Stability against breakup of charges (−2, +3, +2, −2) of masses (2, 1, 1, 1) in a plane

Four point charges move in a continuous plane, with H = Σ pᵢ²/2mᵢ + Σᵢ<ⱼ qᵢqⱼ/rᵢⱼ and ħ = 1. Particles 1 to 4 have charges −2, +3, +2, −2 and masses 2, 1, 1, 1. E is the bottom of the spectrum, at zero total momentum. Labels such as 12 name groups of particles. Is there a bound state, and by how much?

All bounds are rounded outwards (lower ones down, upper ones up), with T and the required −V rounded up. Percentages come from the printed numbers and, except the first trial function's, are rounded down.

By the HVZ theorem the continuum starts at the lowest breakup into two fragments. A trial energy proves binding only against lower bounds on those. A fragment with no attraction counts as 0, and a pair with attraction −g/r and ν = 1/mᵢ + 1/mⱼ has −2g²/ν. Triples are bounded below by a verified local energy (Barta) or by their pairs. Upper bounds come from Gaussians or from their own breakups. Rounded outwards:
12: g = 6, ν = 1.5, energy −48
13: g = 4, ν = 1.5, energy [−21.334, −21.333]
24: g = 6, ν = 2, energy −36
34: g = 4, ν = 2, energy −16
123: [−48.093, −48.000], not shown to be below its pair 12
124: [−58.795, −58.435], at least 21% below its pair 12
134: [−22.036, −21.916], at least 2.7% below its pair 13
234: [−36.054, −36.000], not shown to be below its pair 24

The breakups are:
fragments | their charges | energy
12 + 34 | +1, 0 | −64
124 + 3 | −1, +2 | [−58.795, −58.435]
13 + 24 | 0, +1 | [−57.334, −57.333]
123 + 4 | +3, −2 | [−48.093, −48.000]
234 + 1 | +3, −2 | [−36.054, −36.000]
134 + 2 | −2, +3 | [−22.036, −21.916]
14 + 23 | −4, +5 | 0
The lowest is 12 + 34.

A first trial function is exp(−Σ aᵢⱼrᵢⱼ²), with a₁₂ = 25, a₁₃ = 0.075, a₂₄ = 0.095, a₃₄ = 6.2 and the rest zero. Its kinetic energy is Σaν ≈ (25 × 1.5 + 0.075 × 1.5 + 0.095 × 2 + 6.2 × 2) ≈ 50.2. Each ⟨1/r⟩ is √(2π/Ω), where Ω is the pair's resistance in a network of conductances aᵢⱼ: Ω₁₂ = 0.03993, Ω₁₃ = 5.945, Ω₁₄ = 5.926, Ω₂₃ = 5.940, Ω₂₄ = 5.921, Ω₃₄ = 0.1602. The potential energy is −6 × 12.54 − 4 × 1.028 + 4 × 1.030 + 6 × 1.028 − 6 × 1.030 − 4 × 6.263 ≈ −100.3. The total, about −50.1, is 22% short of −64.000.

Sums of such Gaussians, with every aᵢⱼ locally optimized as a random search adds terms, under a growing cap on their widths, give in ball arithmetic the upper bounds U. Margins are relative, and rounded down.
Gaussians | U | margin below −64.000 | seconds
1 | −50.2 | −21.6% | 0.07
3 | −60.6 | −5.32% | 0.2
8 | −64.1 | 0.156% | 0.6
20 | −67.967 | 6.19% | 1.3
60 | −68.738 | 7.40% | 3.0
200 | −68.828 | 7.54% | 11

U first passes −64.000 with eight Gaussians. The system is bound, by at least 4.82. A separate splitting of H into triples gives E ≥ −78.57, so the binding energy is at most 14.6.

In the last trial state (⟨1/r⟩ is rounded so as to raise the energy, and ⟨r⟩ is uncertified):
pairs | qᵢqⱼ | ⟨1/r⟩ | ⟨r⟩ | ⟨r⟩ of the pair alone
12 | −6 | 13.763 | 0.155 | 0.125
13 | −4 | 6.3403 | 0.317 | 0.188
14 | +4 | 5.6762 | 0.284 | –
23 | +6 | 4.3572 | 0.354 | –
24 | −6 | 8.5761 | 0.251 | 0.167
34 | −4 | 6.7764 | 0.288 | 0.250
Its potential energy is thus V ≤ −137.65, and its kinetic energy is found to be T ≤ 28.922/m₁ + 31.540/m₂ + 8.9060/m₃ + 13.922/m₄. For other masses the same state, best dilated, gives E ≤ −V²/(4T). That proves binding if it's below each breakup whose fragments don't have opposite charges, since a 1/r tail binds any that do. For example:
change | T | E ≤ | those breakups ≥ | verdict
m₁ × 0.8 | 72.445 | −65.38 | −60.31 (12 + 34) | bound
m₁ × 1.25 | 65.937 | −71.83 | −67.43 (12 + 34) | bound
m₂ × 0.8 | 76.714 | −61.74 | −57.15 (12 + 34) | bound
m₂ × 1.25 | 62.521 | −75.76 | −71.39 (12 + 34) | bound
m₃ × 0.8 | 71.056 | −66.66 | −62.23 (12 + 34) | bound
m₃ × 1.25 | 67.048 | −70.64 | −65.78 (12 + 34) | bound
m₄ × 0.8 | 72.310 | −65.50 | −62.23 (12 + 34) | bound
m₄ × 1.25 | 66.045 | −71.72 | −65.78 (12 + 34) | bound
At the original masses it's enough that −V ≥ 132.75 > √(4 × 68.829 × 64.000). The repulsions add up to at most 48.85 and can only raise thresholds, so they could all be 10% stronger.